Blume–Emery–Griffiths model on the maple-leaf lattice, with J₁, J₁′, J₁″, J₂′, K₁ and D

The infinite maple-leaf lattice consists of the integer points (x, y) with x + 3y not divisible by 7, with metric R² = x² + xy + y². Each site has a spin S = 0 or ±1, and H = Σ J SᵢSⱼ + Σ K Sᵢ²Sⱼ² + Σ D Sᵢ², counting each pair once, with couplings labelled by symmetry class.

class | R² | example | pairs per site
1 | 1 | (1,0) to (2,0) | 1
1′ | 1 | (1,0) to (0,1) | 1
1″ | 1 | (0,1) to (1,1) | 1/2
2′ | 3 | (2,0) to (0,1) | 1

Bound the ground-state energy per site, E₀, for (J₁, J₁′, J₁″, J₂′, K₁, D) = (6, −6, −5, 3, 1, 4), (8, 4, 6, −2, 2, 1), (10, 6, 7, 3, 10, 1) and (10, 3, 8, 9, 4, 2).

With spatial averages Q = ⟨S²⟩, C = ⟨SᵢSⱼ⟩ and X = ⟨Sᵢ²Sⱼ²⟩, the energy per site is E = J₁C₁ + J₁′C₁′ + (1/2)J₁″C₁″ + J₂′C₂′ + K₁X₁ + DQ. An inequality that holds in every state of a small cluster can be averaged over all the cluster's symmetry images. That makes it a linear constraint on these moments in any configuration, periodic or not. Below, a, b, c, … are the values on a cluster's sites, in order, and brackets give the classes of their pairs. Each step adds a constraint that the last optimum violates, and minimizes E again. The steps were picked from a wider search, with the final certificate known.

For (6, −6, −5, 3, 1, 4), E = 4Q + 6C₁ − 6C₁′ − (5/2)C₁″ + 3C₂′ + X₁. Term by term, E ≥ −35/2 at the moments (Q, C₁, C₁′, C₁″, C₂′, X₁) = (0, −1, 1, 1, −1, 0).
On the pair a (1,0), b (0,1) [in class 1′], the integer N = b−a has ⟨N⟩ = 0 and ⟨N²⟩ = 2Q − 2C₁′, so N(N−1) ≥ 0 gives L₁ = Q − C₁′ ≥ 0. It was −1 at the last optimum; now linear programming gives E ≥ −27/2 at (1, −1, 1, 1, −1, 0).
On (1,0), (2,0) [in class 1], −a² − b² + a²b² ≥ −1 in all 3² states, so L₂ = 1 − 2Q + X₁ ≥ 0. It was −1; now E ≥ −25/2 at (1/2, −1, 1/2, 1, −1, 0).
On the sites of L₂, ab + a²b² ≥ 0 in all 3² states, so L₃ = C₁ + X₁ ≥ 0. It was −1, but (1, −1, 1, 1, −1, 1) still reaches −25/2.
On the equilateral triangle a (1,0), b (0,1), c (1,1) [ac in class 1; ab in 1′; bc in 1″], (2a−3b+c)(2a−3b+c−1) ≥ 0 gives L₄ = 7Q + 2C₁ − 6C₁′ − 3C₁″ ≥ 0. It was −4; now E ≥ −55/6 at (1, −1, 1, −1/3, −1, 1).
On the sites of L₄, a² + b² − 2ab + ac − bc ≥ 0 in all 3³ states, so L₅ = 2Q + C₁ − 2C₁′ − C₁″ ≥ 0. It was −2/3; now E ≥ −15/2 at (1, −1, 1, −1, −1, 1).
On (2,0), (0,1), (1,1) [ac in 1; bc in 1″; ab in 2′], a² + c² + ab + ac + bc − a²c² ≥ 0 in all 3³ states, so L₆ = 2Q + C₁ + C₁″ + C₂′ − X₁ ≥ 0. It was −2; now E ≥ −13/2 at (1, −1, 0, 1, −1, 1).
On the sites of L₄, a² + c² − ab + ac − bc − a²c² ≥ 0 in all 3³ states, so L₇ = 2Q + C₁ − C₁′ − C₁″ − X₁ ≥ 0. It was −1; now E ≥ −29/6 at (2/3, −1/3, 1/3, 1/3, −1, 1/3).
On the sites of L₆, a² + b² + 2ab + ac + bc ≥ 0 in all 3³ states, so L₈ = 2Q + C₁ + C₁″ + 2C₂′ ≥ 0. It was −2/3; now E ≥ −4 at (3/4, −1/2, 1/2, 0, −1/2, 1/2).
The certificate is E + 4 = 4L₂ + (7/4)L₅ + (1/2)L₆ + (5/2)L₇ + (5/4)L₈, in which no term is negative. From above, a search of periodic cells suggests S = 0 where x − 4y ≡ 1, 4, 16 mod 21; S = +1 for 2, 3, 6, 8, 11, 12; otherwise S = −1 (18-site cell). Per cell SᵢSⱼ sums to −6 over 18, 12 over 18, 0 over 9 and −12 over 18 pairs, and the moments are (5/6, −1/3, 2/3, 0, −2/3, 2/3), so E₀ = −4.
Relative to the ordering energy (a uniformly random configuration’s energy minus this one’s), 28/9 + 4 = 64/9, the gap went 190%, 134%, 120%, 120%, 73%, 49%, 35%, 12%, 0, and dropping one constraint reopens it to 25% (L₂), 7.0% (L₅), 7.0% (L₆), 35% (L₇) or 12% (L₈). The simpler choice of S = −1 where 2x − y ≡ 1, 2, 3, 11, 12, 13 mod 14; otherwise S = +1 (12-site cell) has moments (1, −1/3, 1, −1/3, −1/3, 1), so the certificate's nonzero term is L₈ = 2/3, and it lies (5/4)·(2/3) = 5/6 above the lower bound.

For (8, 4, 6, −2, 2, 1), E = Q + 8C₁ + 4C₁′ + 3C₁″ − 2C₂′ + 2X₁. With L₁ to L₈, E ≥ −14 at (1, −1, −1, −1, 1, 1).
On the sites of L₄, a² + c² + ab + ac + bc − a²c² ≥ 0 in all 3³ states, so L₉ = 2Q + C₁ + C₁′ + C₁″ − X₁ ≥ 0. It was −2; now E ≥ −8 at (1, −1, −1, 1, 1, 1).
On the sites of L₆, a² + b² − 2ab + ac − bc ≥ 0 in all 3³ states, so L₁₀ = 2Q + C₁ − C₁″ − 2C₂′ ≥ 0. It was −2; now E ≥ −6 at (1, −1, −1, 1, 0, 1).
On (1,0), (2,0), (1,1) [all pairs in class 1], 2a² + 2b² + 2c² + 3ab + 3ac + 3bc − a²b² − a²c² − b²c² ≥ 0 in all 3³ states, so L₁₁ = 2Q + 3C₁ − X₁ ≥ 0. It was −2; now E ≥ −5 at (2/3, −1/3, −1, 1/3, 1/3, 1/3).
The certificate is E + 5 = 5L₂ + (3/2)L₃ + 4L₉ + L₁₀ + (1/2)L₁₁. Take S = −1 where x − y ≡ 0 mod 3; S = +1 for 2; otherwise S = 0 (18-site cell). Per cell SᵢSⱼ sums to −6 over 18, −6 over 18, −3 over 9 and 12 over 18 pairs, and the moments are (2/3, −1/3, −1/3, −1/3, 2/3, 1/3), so E₀ = −5.
Relative to the ordering energy, 14/9 + 5 = 59/9, the gap went 137%, 46%, 15%, 0, and dropping one constraint reopens it to 46% (L₂), 7.6% (L₃), 81% (L₉), 20% (L₁₀) or 15% (L₁₁). The simpler choice of S = −1 where 2x − y ≡ 1, 4, 5, 9, 10, 13 mod 14; otherwise S = +1 (12-site cell) has moments (1, −1/3, −1/3, −1/3, 1, 1), so the certificate's nonzero term is L₃ = 2/3, and it lies (3/2)·(2/3) = 1 above the lower bound.

For (10, 6, 7, 3, 10, 1), E = Q + 10C₁ + 6C₁′ + (7/2)C₁″ + 3C₂′ + 10X₁. With L₁ to L₁₁, E ≥ −7 at (1/2, 0, −1, 0, −1/2, 0).
On the sites of L₁, b² + ab ≥ 0 in all 3² states, so L₁₂ = Q + C₁′ ≥ 0. It was −1/2; now E ≥ −5 at (1/2, 0, −1/2, −1/2, −1/4, 0).
On the sites of L₄, 2b² + 2ab + ac + 2bc + a²c² ≥ 0 in all 3³ states, so L₁₃ = 2Q + C₁ + 2C₁′ + 2C₁″ + X₁ ≥ 0. It was −1; now E ≥ −29/6 at (2/3, −1/3, −2/3, 0, −1/2, 1/3).
On the rhombus a (1,0), b (2,0), c (0,1), d (1,1), add these lines, whose means follow the arrows:
  2c² → 2Q
  ab + ad + bd → 3C₁
  2ac → 2C₁′
  2cd → 2C₁″
  2bc → 2C₂′
  a²b² + a²d² + b²d² → 3X₁
Over 3⁴ states the least sum is 0, so L₁₄ = 2Q + 3C₁ + 2C₁′ + 2C₁″ + 2C₂′ + 3X₁ ≥ 0. It was −1; now E ≥ −10/3 at (2/3, −1/3, −2/3, 0, 0, 1/3).
On the rhombus a (1,0), b (2,0), c (0,1), d (1,1) [ab, ad, bd in 1; ac in 1′; cd in 1″; bc in 2′], 2a² + 2c² + 2ab + 4ac + 2ad + 2bc + bd + 2cd + b²d² ≥ 0 in all 3⁴ states, so L₁₅ = 4Q + 5C₁ + 4C₁′ + 2C₁″ + 2C₂′ + X₁ ≥ 0. It was −4/3; now E ≥ −5/2 at (1/2, 0, −1/2, 0, 0, 0).
On the sites of L₁₁, −a² − b² − c² + a²b² + a²c² + b²c² ≥ −1 in all 3³ states, so L₁₆ = 1 − 3Q + 3X₁ ≥ 0. It was −1/2; now E ≥ −5/3 at (1/3, 0, −1/3, 0, 0, 0).
The certificate is E + 5/3 = (11/4)L₃ + (1/4)L₁₃ + (1/4)L₁₄ + (5/4)L₁₅ + (5/3)L₁₆. Take S = −1 where x − 4y ≡ 1, 4, 16 mod 21; S = +1 for 5, 17, 20; otherwise S = 0 (18-site cell). Per cell SᵢSⱼ sums to 0 over 18, −6 over 18, 0 over 9 and 0 over 18 pairs, which matches the optimum, so E₀ = −5/3.
Relative to the ordering energy, 46/9 + 5/3 = 61/9, the gap went 79%, 49%, 47%, 25%, 12%, 0, and dropping one constraint reopens it to 9.0% (L₃), 2.5% (L₁₃), 1.6% (L₁₄), 25% (L₁₅) or 12% (L₁₆). For general couplings the multipliers are (4J₁ − 4J₁′ + J₁″ − 4J₂′)/4 on L₃, (J₁″ − 2J₂′)/4 on L₁₃, (J₁″ + 2J₂′ − 2J₁′)/4 on L₁₄, (2J₁′ − J₁″)/4 on L₁₅, (J₁′ − D)/3 on L₁₆ and J₁′ + K₁ + D − J₁ − J₁″ on X₁. Varying D alone, the proof holds for 1 ≤ D ≤ 6. Above 6 the structure is beaten by S = 0 everywhere, with moments (0, 0, 0, 0, 0, 0).

For (10, 3, 8, 9, 4, 2), E = 2Q + 10C₁ + 3C₁′ + 4C₁″ + 9C₂′ + 4X₁. With L₁ to L₁₆, E ≥ −20/3 at (2/3, −1/3, −1/3, 1, −1, 1/3).
On (1,0), (2,0), (0,1) [ab in 1; ac in 1′; bc in 2′], b² + c² + ab + ac + 2bc ≥ 0 in all 3³ states, so L₁₇ = 2Q + C₁ + C₁′ + 2C₂′ ≥ 0. It was −4/3; now E ≥ −38/7 at (16/21, −1/3, −1/7, −1/7, −11/21, 11/21).
On the sites of L₁₅, 2b² + 2c² + 2ab + 2ac + ad + 4bc + 2bd + 2cd + a²d² ≥ 0 in all 3⁴ states, so L₁₈ = 4Q + 5C₁ + 2C₁′ + 2C₁″ + 4C₂′ + X₁ ≥ 0. It was −16/21; now E ≥ −14/3 at (8/9, −1/3, 1/9, 1/9, −7/9, 7/9).
On a (1,0), b (2,0), c (0,1), d (1,1), e (2,1), add:
  a² + b² → 2Q
  3ab + 2(ad + bd) → 7C₁
  ac + de → 2C₁′
  be + cd → 2C₁″
  2(ae + bc) → 4C₂′
  a²b² → X₁
Over 3⁵ states the least sum is −2, so L₁₉ = 2 + 2Q + 7C₁ + 2C₁′ + 2C₁″ + 4C₂′ + X₁ ≥ 0. It was −4/9; now E ≥ −13/3 at (2/3, −1/3, 1/3, 1/3, −2/3, 1/3).
The certificate is E + 13/3 = (17/6)L₂ + (3/2)L₈ + (1/12)L₁₁ + (1/2)L₁₇ + (1/2)L₁₈ + (3/4)L₁₉. Take S = −1 where x − 4y ≡ 1, 3, 4, 6, 12, 16 mod 21; S = +1 for 9, 10, 13, 15, 18, 19; otherwise S = 0 (18-site cell). Per cell SᵢSⱼ sums to −6 over 18, 6 over 18, 3 over 9 and −12 over 18 pairs, which matches the optimum, so E₀ = −13/3.
Relative to the ordering energy, 28/9 + 13/3 = 67/9, the gap went 31%, 15%, 4.5%, 0, and dropping one constraint reopens it to 11% (L₂), 7.8% (L₈), 3.8% (L₁₇), 2.4% (L₁₈) or 4.5% (L₁₉). Dropping just L₁₁ costs nothing. As Q = 2/3 + (1/3)L₂ + (1/3)L₁₁ + (1/2)L₁₈ − (1/2)L₁₉, any configuration within ε of E₀ has 2/3 − (2/3)ε ≤ Q ≤ 2/3 + 4ε.

The searches whose results were kept took 0.2 s.